Raising a lower bound with cutting planes, one fixed square at a time: one N–N π bond of diazirine with its C–N3 bond stretched to 2.20 Å

Diazirine (CH₂N₂, SMILES C1N=N1, with its heavy atoms numbered from the left), with its C–N3 bond stretched from 1.44 to 2.20 Å. Bond lengths in Å: N2–N3 1.10. We keep 2 electrons in 2 localized RHF/6-31G* orbitals, and freeze the other 20. Filled in the mean field: 1 = π(N2–N3). Empty: 2 = π*(N2–N3).

Let a_p and b_p remove an up and a down electron from orbital p, and E_pq = a_p†a_q + b_p†b_q. Then H = Σ h_pq E_pq + ½ Σ (pq|rs) (E_pq E_rs − δ_qr E_ps) is defined by these rounded integrals, with h_pq = h_qp and (pq|rs) = (qp|rs) = (rs|pq). Any others are set to zero. That can drop small repulsion integrals, apart from their mean field, which we add to h. With that and the rounding, this H is only a model of the active space. Energies are in millihartree.
h11 = −1240, h22 = −721, h12 = −63
(11|11) = 595, (11|22) = 554, (22|22) = 621
(12|12) = 155
(11|12) = 63, (22|12) = −44

E₀ is the lowest energy of this finite-basis H for N↑ = 1 up and N↓ = 1 down electrons. Write u_p = a_p†a_p and d_p = b_p†b_p for the occupations. ⟨H⟩ is linear in the moments, the expectation values of normal-ordered products, which make up the reduced density matrices (RDMs). As H is real, we can take the state to be real, so that a product and its adjoint have the same moment. We also average every state over exchanging up and down, so that ⟨d1⟩ = ⟨u1⟩ and so on. Minimizing ⟨H⟩ over all values of the moments that meet a chosen set of necessary conditions is a semidefinite program, and gives a lower bound (the variational 2-RDM method, or bootstrap).

The N-representability conditions that we impose are:
- Sum rules: ⟨(N↑ − 1)X⟩ = ⟨(N↓ − 1)X⟩ = 0, where X is 1, a_p†a_q or b_p†b_q.
- Box bounds: a product of occupations has a moment between 0 and 1, and any other moment is within ±0.5.
- ⟨A†A⟩ ≥ 0 for each single operator A that is a product of one or two creators or annihilators.
- The square O†O has ⟨O†O⟩ ≥ 0 for every real combination O of the operators in a chosen basis, so that their moment matrix ⟨A†B⟩ is positive semidefinite. It has a block for each way of changing N↑ and N↓, up to exchanging them: a†a (with b†b and 1), a†b, aa, ba, a†a†, a†b†, a and a†. Complete blocks give the P (pair), Q (hole pair) and G (particle–hole) conditions. With only two electrons, P alone would already be exact.

This H is small enough to diagonalize, so we do that first. To make a trial state, we take the main kets of the exact lowest state, and optimize and round their amplitudes. This trial state, which we don't normalize, gives an upper bound. In its kets, pq creates the singlet pair a_p†b_q† + a_q†b_p†, and pp creates a_p†b_p†.
ψ = 100|11⟩ − 15|22⟩ − 2|12⟩
Its energy is U ≈ −1907.806, and its correlation energy, counted from its first ket, is 23. The orbitals hold 1.96 and 0.04 electrons. By the gap we mean U minus the lower bound, and by a gain or loss a rise or fall of the lower bound. We also solve with complete blocks beforehand, and use that bound and E₀ to judge our progress and decide when to stop.

We start with an empty basis. The bound is then −2409.

Instead of enlarging the basis, we now add cutting planes: single conditions ⟨O†O⟩ ≥ 0, in which O has up to 4 terms with fixed coefficients. The problem is then a linear program. The most violated cut on a few operators is the lowest eigenvector of their moment matrix at the minimizer. We also try 1 − θ times that matrix plus θ times the trial state's, which favours an O that nearly annihilates ψ. The eigenvectors are scaled and rounded to integers.

If the square averages to −v at the minimizer and to s in ψ, then moving the minimizer a fraction v/(v + s) of the way to ψ satisfies the cut. So its gain has the ceiling gap × v/(v + s). At each step we search all the operators, in the basis or not, for small sets that give a violated cut, and shortlist up to ten by cheap estimates that use ψ. We make their cuts for θ = 0, 0.5, 0.8 and 0.95, and discard any that the minimizer satisfies. We try the rest by solving again, and keep the best. Those that we show or work through are picked afterwards: the winner, and a random sample that favours cuts from the same set. Choices are made before rounding, and ties or very near ties are broken arbitrarily. Gains, losses and computed bounds follow from the rounded gaps, so a very small gain or loss shows as zero. Moments, matrix entries, weights and other diagnostics are each rounded from unrounded values, so they can disagree in the last digits, or show as zero when small. Numbers are computed in floating point unless they are called proved. Proved bounds are rounded outwards, and the windows between them come from the printed numbers, as do percentages. By the minimizer we mean the optimal moments, taken near their analytic centre if they aren't unique.

The dual solution is a certificate: it writes ⟨H⟩ as the bound plus nonnegative terms, such as weighted squares. A term's slack is its value in ψ, so the slacks add up to the gap and show where the bound, or ψ, falls short. In a tight certificate, an operator's square can therefore have a large weight only if the operator nearly annihilates ψ. A certificate's split into squares isn't unique, so squares that we quote in different places can come from different splits.

Step 1. The gap is 501. We try 8 cuts, and show 7.
The minimizer has ⟨d2a1†a2⟩ = 0.5 (0.00 in ψ; coefficient −176 in ⟨H⟩, counting every term with this moment) and ⟨a1†b2†b1a2⟩ = −0.5 (0.00 in ψ; coefficient 310 in ⟨H⟩). For A = a1†a2, B = u2, C = b1†b2 and D = b2†b1,
⟨A†A⟩ = ⟨u2⟩ − ⟨u1u2⟩ = 0
⟨A†B⟩ = 0, ⟨B†B⟩ = ⟨u2⟩ = 0
⟨A†C⟩ = ⟨a1†b2†b1a2⟩ = −0.5, ⟨B†C⟩ = ⟨d2a1†a2⟩ = 0.5, ⟨C†C⟩ = ⟨u2⟩ − ⟨u1u2⟩ = 0
⟨A†D⟩ = ⟨a1†b1†b2a2⟩ = −0.5, ⟨B†D⟩ = ⟨d2a1†a2⟩ = 0.5, ⟨C†D⟩ = 0, ⟨D†D⟩ = ⟨u1⟩ − ⟨u1u2⟩ = 1
In ψ, these entries are 0.0224; 0, 0.022; 0.0004, 0.003, 0.0224; −0.1466, 0.003, 0, 0.98.
θ | O | ⟨O†O⟩ | in ψ | ceiling | gain
0 | 2A − 2B + 2C + D | −11 | 0.6 | 475 | 392
0.8 | 3A + 3C − 2B + D | −19 | 0.6 | 486 | 337
0.95 | 5A + 4C − 3B + D | −39 | 0.6 | 493 | 302
0.95 | a1†a2 − u2 + b1†b2 | −2.0 | 0.06 | 486 | 310
0 | a1†b1 − a1†b2 − a2†b2 | −3.0 | 0.01 | 499 | 321
0.95 | b2a1 + b1a2 − b2a2 | −3.0 | 0.01 | 499 | 321
0.5 | a1†b1† + a1†b2† + a2†b1† | −3.0 | 0.01 | 499 | 321
We keep the square of 2 a1†a2 − 2 u2 + 2 b1†b2 + b2†b1. Since b1†b2 puts an electron into the nearly full π(N2–N3), it nearly annihilates ψ, and its square averages to only 0.022 there.

Step 2. The gap is 108.9. We try 20 cuts, and show 8.
Terms with most slack, taking at most one from each block: 167(0.5 + ⟨a1†b1†b2a2⟩) has 59; the square of a1†a2 − u2 + b1†b2 + 0.5 b2†b1 with weight 143 has 22; 25(0.5 + ⟨a1†b2†b1a2⟩) has 12.
The minimizer has ⟨a1†b1†b2a2⟩ = −0.5 (−0.15 in ψ; coefficient 310 in ⟨H⟩). For A = a1†a2 and B = b2†b1,
⟨A†A⟩ = ⟨u2⟩ − ⟨u1u2⟩ = 0
⟨A†B⟩ = ⟨a1†b1†b2a2⟩ = −0.5, ⟨B†B⟩ = ⟨u1⟩ − ⟨u1u2⟩ = 1
In ψ, these entries are 0.0224; −0.147, 0.98.
θ | O | ⟨O†O⟩ | in ψ | ceiling | gain
0 | 2A + B | −1.0 | 0.48 | 74 | 41.9
0.5 | 3A + B | −2.0 | 0.30 | 95 | 55.8
0.8 | 4A + B | −3.0 | 0.16 | 103 | 62.8
0.95 | 6A + B | −5.0 | 0.02 | 108 | 69.8
0.8 | 3 a1†a2 + 3 b1†b2 + 2 u2 + b2†b1 | −18 | 0.6 | 105 | 15.2
0.95 | a1†b1 + a1†b2 − a2†b2 | −2.7 | 0.04 | 107 | 14.1
0.95 | 6 a1†b2 − a2†b1 | −5.0 | 0.01 | 109 | 69.8
0.8 | 4 a1†b1† + a2†b2† | −3.0 | 0.16 | 103 | 62.8
We keep the square of 6 a1†a2 + b2†b1. To see why a1†a2 and b2†b1 go together, note that a1†a2|22⟩ = b2†b1|11⟩. These kets have amplitudes −15 and 100 in ψ, so they cancel in a1†a2 + 0.15 b2†b1. Its square averages to 0.00040 in ψ, against 0.022 for a1†a2 alone.

Step 3. The gap is 39.1. We try 8 cuts, and show 5.
Terms with most slack: the square of a1†a2 − u2 + b1†b2 + 0.5 b2†b1 with weight 143 has 22; 25(0.5 + ⟨a1†b2†b1a2⟩) has 12.
The minimizer has ⟨a1†b2†b1a2⟩ = −0.5 (0.00 in ψ; coefficient 310 in ⟨H⟩). For A = a1†a2 and B = b1†b2,
⟨A†A⟩ = ⟨u2⟩ − ⟨u1u2⟩ = 0
⟨A†B⟩ = ⟨a1†b2†b1a2⟩ = −0.5, ⟨B†B⟩ = ⟨u2⟩ − ⟨u1u2⟩ = 0
In ψ, these entries are 0.0224; 0.0004, 0.022.
θ | O | ⟨O†O⟩ | in ψ | ceiling | gain
0 | A + B | −1.0 | 0.05 | 37 | 12.3
0.8 | a1†b1 + a1†b2 − a2†b2 | −2.1 | 0.04 | 38 | 11.1
0.8 | a1†b1 − a2†b2 | −1.0 | <0.01 | 39 | 12.3
0.95 | b2a1 + b1a2 | −1.0 | <0.01 | 39 | 12.3
0 | a1†b2† + a2†b1† | −1.0 | <0.01 | 39 | 12.3
We keep the square of a1†a2 + b1†b2. Since a1†a2 puts an electron into the nearly full π(N2–N3), it nearly annihilates ψ, and its square averages to only 0.022 there.

Step 4. The gap is 26.80. We try 12 cuts, and show 5.
Terms with most slack: the square of a1†a2 − u2 + b1†b2 + 0.5 b2†b1 with weight 143 has 22.
The minimizer has ⟨d2a1†a2⟩ = 0.06 (0.00 in ψ; coefficient −176 in ⟨H⟩) and ⟨a1†a2⟩ = 0.03 (−0.02 in ψ; coefficient −252 in ⟨H⟩). For A = a1†b1, B = a1†b2 and C = a2†b2,
⟨A†A⟩ = ⟨u1⟩ − ⟨u1d1⟩ = 0
⟨A†B⟩ = ⟨a1†a2⟩ − ⟨d1a1†a2⟩ = 0.0556, ⟨B†B⟩ = ⟨u2⟩ − ⟨u1d2⟩ = 0
⟨A†C⟩ = −⟨a1†b2†b1a2⟩ = 0, ⟨B†C⟩ = −⟨d2a1†a2⟩ = −0.0556, ⟨C†C⟩ = ⟨u2⟩ − ⟨u2d2⟩ = 0
In ψ, these entries are 0.0004; 0.003, 0.022; −0.0004, −0.0029, 0.0004.
θ | O | ⟨O†O⟩ | in ψ | ceiling | gain
0 | A − B − C | −0.22 | 0.012 | 25.4 | 3.91
0.95 | 2A − 2C − B | −0.44 | 0.005 | 26.5 | 3.91
0.95 | 4 a1†b1 − a1†b2 | −0.44 | 0.005 | 26.5 | 1.03
0 | b2a1 + b1a2 − b2a2 | −0.22 | 0.012 | 25.4 | 3.91
0.8 | 2 a1†b2† + a1†b1† | −0.22 | 0.012 | 25.4 | 1.64
We keep the square of a1†b1 − a1†b2 − a2†b2.

Step 5. The gap is 22.89. We try 24 cuts, and show 8.
The minimizer has ⟨a1†b1†b2a2⟩ = −0.31 (−0.15 in ψ; coefficient 310 in ⟨H⟩) and ⟨u1d2⟩ = 0.08 (0.00 in ψ). For A = a1†b2 and B = a2†b1,
⟨A†A⟩ = ⟨u2⟩ − ⟨u1d2⟩ = 0
⟨A†B⟩ = −⟨a1†b1†b2a2⟩ = 0.308, ⟨B†B⟩ = ⟨u1⟩ − ⟨u1d2⟩ = 0.85
In ψ, these entries are 0.022; 0.147, 0.98.
θ | O | ⟨O†O⟩ | in ψ | ceiling | gain
0 | 3A − B | −1.0 | 0.30 | 17.6 | 13.24
0.5 | 4A − B | −1.6 | 0.16 | 20.8 | 16.47
0.8 | 5A − B | −2.2 | 0.06 | 22.3 | 18.47
0.95 | 6A − B | −2.8 | 0.01 | 22.8 | 14.78
0.5 | 4 b1†b2 + 2 a1†a2 + a2†a1 | −1.2 | 0.26 | 18.8 | 3.97
0.8 | 5 a1†a2 + 5 b1†b2 + a2†a1 + b2†b1 | −4.5 | 0.16 | 22.1 | 4.32
0.5 | 4 a1†a2 + 2 b1†b2 + b2†b1 | −1.2 | 0.26 | 18.8 | 3.97
0.5 | 4 b2a2 + b1a1 | −1.6 | 0.16 | 20.8 | 16.47
We keep the square of 5 a1†b2 − a2†b1. Note that a1†b2|22⟩ = −a2†b1|11⟩. These kets have amplitudes −15 and 100 in ψ, so they cancel in a1†b2 − 0.15 a2†b1. Its square averages to 0 in ψ, against 0.022 for a1†b2 alone.

Step 6. The gap is 4.42. We try 14 cuts, and show 4.
Terms with most slack: the square of a1†a2 + b1†b2 with weight 48 has 2.2; the square of a1†b1 − a1†b2 − a2†b2 with weight 107 has 1.3.
The minimizer has ⟨a1†b2†b1a2⟩ = −0.032 (0.000 in ψ; coefficient 310 in ⟨H⟩). For A = a1†b1 and B = a2†b2,
⟨A†A⟩ = ⟨u1⟩ − ⟨u1d1⟩ = 0
⟨A†B⟩ = −⟨a1†b2†b1a2⟩ = 0.0323, ⟨B†B⟩ = ⟨u2⟩ − ⟨u2d2⟩ = 0
In ψ, these entries are 0.0004; −0.0004, 0.0004.
θ | O | ⟨O†O⟩ | in ψ | ceiling | gain
0 | A − B | −0.065 | 0.0016 | 4.3 | 0.01
0.95 | 13 b1†b2 + 2 a2†a1 + a1†a2 | −0.71 | 0.10 | 3.9 | 1.47
0.95 | 13 a1†a2 + 2 b2†b1 + b1†b2 | −0.71 | 0.10 | 3.9 | 1.47
0.5 | a1†b2† + a2†b1† | −0.065 | 0.0016 | 4.3 | 0.01
We keep the square of 13 b1†b2 + 2 a2†a1 + a1†a2. Note that b1†b2|22⟩ = a2†a1|11⟩. These kets have amplitudes −15 and 100 in ψ, so they cancel in b1†b2 + 0.15 a2†a1. Its square averages to 0.00040 in ψ, against 0.022 for b1†b2 alone.

Step 7. The gap is 2.947. We try 15 cuts, and show 7.
Terms with most slack: the square of a1†b1 − a1†b2 − a2†b2 with weight 107 has 1.3; the square of a1†b2 − 0.2 a2†b1 with weight 173 has 0.42; the square of b1†b2 + 0.15 a2†a1 + 0.08 a1†a2 with weight 624 has 0.38.
The minimizer has ⟨u2⟩ = 0.005 (0.022 in ψ). For A = a1†b2 and B = a2†b1,
⟨A†A⟩ = ⟨u2⟩ − ⟨u1d2⟩ = 0
⟨A†B⟩ = −⟨a1†b1†b2a2⟩ = 0.099, ⟨B†B⟩ = ⟨u1⟩ − ⟨u1d2⟩ = 0.99
In ψ, these entries are 0.02199; 0.1466, 0.977.
θ | O | ⟨O†O⟩ | in ψ | ceiling | gain
0 | 9A − B | −0.79 | 0.12 | 2.56 | 0.771
0.5 | 8A − B | −0.59 | 0.039 | 2.76 | 0.866
0.8 | 7A − B | −0.40 | 0.002 | 2.93 | 0.987
0.5 | 8 a1†a2 + b2†b1 | −0.25 | 0.064 | 2.35 | 0.584
0 | 9 b1†b2 + a2†a1 | −0.35 | 0.15 | 2.06 | 0.548
0.5 | 8 b2a2 + b1a1 | −0.59 | 0.039 | 2.76 | 0.866
0 | 9 a1†b1† + a2†b2† | −0.79 | 0.12 | 2.56 | 0.771
We keep the square of 7 a1†b2 − a2†b1.

Step 8. The gap is 1.960. We try 17 cuts, and show 5.
Terms with most slack: the square of a1†b1 − a1†b2 − a2†b2 with weight 107 has 1.3; the square of b1†b2 + 0.15 a2†a1 + 0.08 a1†a2 with weight 624 has 0.38.
The minimizer has ⟨a1†b2†b1a2⟩ = −0.0029 (0.0004 in ψ; coefficient 310 in ⟨H⟩). For A = b2a1 and B = b1a2,
⟨A†A⟩ = ⟨u1d2⟩ = 0.00075
⟨A†B⟩ = ⟨a1†b2†b1a2⟩ = −0.0029, ⟨B†B⟩ = ⟨u1d2⟩ = 0.00075
In ψ, these entries are 0.0004; 0.0004, 0.0004.
θ | O | ⟨O†O⟩ | in ψ | ceiling | gain
0 | A + B | −0.0043 | 0.0016 | 1.43 | 0.162
0.5 | 7 a1†b2 − 5 a1†b1 + 5 a2†b2 − a2†b1 | −0.87 | 0.022 | 1.91 | 0.000
0.95 | 20 a1†b2 − 3 a2†b1 | −0.14 | 0 | 1.96 | 0.048
0.5 | 19 b2a2 + 3 b1a1 | −0.22 | 0.022 | 1.78 | 0.102
0 | 6 a1†b1† + a2†b2† | −0.028 | 0.010 | 1.44 | 0.161
We keep the square of b2a1 + b1a2.

Step 9. The gap is 1.798. We try 24 cuts, and show 8.
The minimizer has ⟨a1†a2⟩ = 0.003 (−0.017 in ψ; coefficient −252 in ⟨H⟩). For A = a1†b1 and B = a1†b2,
⟨A†A⟩ = ⟨u1⟩ − ⟨u1d1⟩ = 0
⟨A†B⟩ = ⟨a1†a2⟩ − ⟨d1a1†a2⟩ = 0.0058, ⟨B†B⟩ = ⟨u2⟩ − ⟨u1d2⟩ = 0.023
In ψ, these entries are 0.000391; 0.002932, 0.02199.
θ | O | ⟨O†O⟩ | in ψ | ceiling | gain
0 | 4A − B | −0.023 | 0.0048 | 1.49 | 0.725
0.5 | 5A − B | −0.035 | 0.0024 | 1.68 | 0.677
0.8 | 6A − B | −0.047 | 0.0009 | 1.76 | 0.592
0.95 | 7A − B | −0.058 | 0.0001 | 1.79 | 0.505
0.95 | 8 a1†b2 − 5 a1†b1 + 5 a2†b2 − a2†b1 | −0.83 | 0 | 1.80 | 0.000
0.95 | 7 a2†b2 + a1†b2 | −0.058 | 0.0001 | 1.79 | 0.505
0.5 | 5 b2a1 − b2a2 | −0.035 | 0.0024 | 1.68 | 0.677
0.8 | 6 a1†b2† + a1†b1† | −0.047 | 0.0009 | 1.76 | 0.592
We keep the square of 4 a1†b1 − a1†b2.

Step 10. The gap is 1.073. We try 21 cuts, and show 9.
The minimizer has ⟨a1†b1†b2a2⟩ = −0.166 (−0.147 in ψ; coefficient 310 in ⟨H⟩). For A = a1†b2 and B = a2†b1,
⟨A†A⟩ = ⟨u2⟩ − ⟨u1d2⟩ = 0.02768
⟨A†B⟩ = −⟨a1†b1†b2a2⟩ = 0.1661, ⟨B†B⟩ = ⟨u1⟩ − ⟨u1d2⟩ = 0.969
In ψ, these entries are 0.021988; 0.146585, 0.9772.
θ | O | ⟨O†O⟩ | in ψ | ceiling | gain
0 | 6A − B | −0.028 | 0.010 | 0.79 | 0.282
0.5 | 19A − 3B | −0.22 | 0.022 | 0.98 | 0.357
0.8 | 13A − 2B | −0.083 | 0.0024 | 1.04 | 0.391
0.95 | 20A − 3B | −0.14 | 0 | 1.07 | 0.345
0.8 | 7 a1†b2 − 5 a1†b1 + 5 a2†b2 − a2†b1 | −0.90 | 0.022 | 1.05 | 0.000
0.95 | 15 a1†b2 + 12 a2†b2 − 2 a2†b1 | −1.9 | <0.01 | 1.07 | 0.000
0.8 | 7 b2a2 − 5 b2a1 − 5 b1a2 + b1a1 | −0.90 | 0.022 | 1.05 | 0.000
0.95 | 20 b2a2 + 3 b1a1 | −0.14 | 0 | 1.07 | 0.345
0.8 | 13 a1†b1† + 2 a2†b2† | −0.083 | 0.0024 | 1.04 | 0.391
We keep the square of 13 a1†b2 − 2 a2†b1.

With 10 cuts, the bound is −1908.488 and the gap is 0.682. We stop here, because our limited search finds no candidate that gains much, though a wider one might. These are the cuts' weights in the final certificate, and what each is now worth:
step | gain when added | weight now | loss if removed now
1 | 392 | 0 | 0.000
2 | 69.8 | 0 | 0.000
3 | 12.3 | 0 | 0.000
4 | 3.91 | 20 | 4.82
5 | 18.47 | 0 | 0.000
6 | 1.47 | 0 | 0.000
7 | 0.987 | 4.7 | 0.358
8 | 0.162 | 135 | 1.167
9 | 0.725 | 43 | 1.024
10 | 0.391 | 4.7 | 0.391
Putting the cuts' terms into the basis instead (11 more operators), so that the solver can choose the coefficients, leaves a gap of 0.033.

Completing every block, which gives all of P, Q and G, would leave a gap of 0.033. Adding the T1 and T2 conditions as well, ⟨O†O + OO†⟩ ≥ 0 for every cubic O, would leave 0.033.

For a proof in whole numbers, we take the conditions that we chose, and leave out operators or split blocks wherever that loses little. We then search for whole numbers near their sum-of-squares certificate for 4⟨H⟩, by lattice reduction and simulated annealing.

Single squares, with |O|² = O†O: 86|a1†b1 − a1†b2 − a2†b2|² + 171|4 a1†b1 − a1†b2|² + 18|7 a1†b2 − a2†b1|² + 19|13 a1†b2 − 2 a2†b1|² + 534|b2a1 + b1a2|²
Sum rules: (N↑ − 1)(−7634 − 16771 u1 + 5202 d1 − 532 b1†b2 + 2570 d2)
Subtract the averages of all these from 4⟨H⟩. For example, these coefficients of 4⟨H⟩ split as follows:
⟨u1⟩: −9920 = 2916 (single squares) − 12836 (sum rules)
⟨a1†a2⟩: −1008 = −1540 (single squares) + 532 (sum rules)
⟨u1d1⟩: 2380 = −2822 (single squares) + 5202 (sum rules)
⟨d1a1†a2⟩: 1008 = 1540 (single squares) − 532 (sum rules)
⟨a1†b2†b1a2⟩: 1240 = 1240 (single squares)
⟨a1†b1†b2a2⟩: 1240 = 1240 (single squares)
⟨d2a1†a2⟩: −704 = −172 (single squares) − 532 (sum rules)
The remainder is −7634 + 19963⟨u1u2⟩ + 36⟨u1d2⟩, which by the box bounds is at least −7634.
So E₀ ≥ −7634/4. The computed bound was −1908.488, so this shorter proof gives up 0.012.

With the trial state, we have proved −1908.500 ≤ E₀ ≤ −1907.806, a window of 0.694, or 3.0% of ψ's correlation energy. Our earlier diagonalization gave E₀ ≈ −1907.839, so the lower bound is off by 0.661 and the upper by 0.033.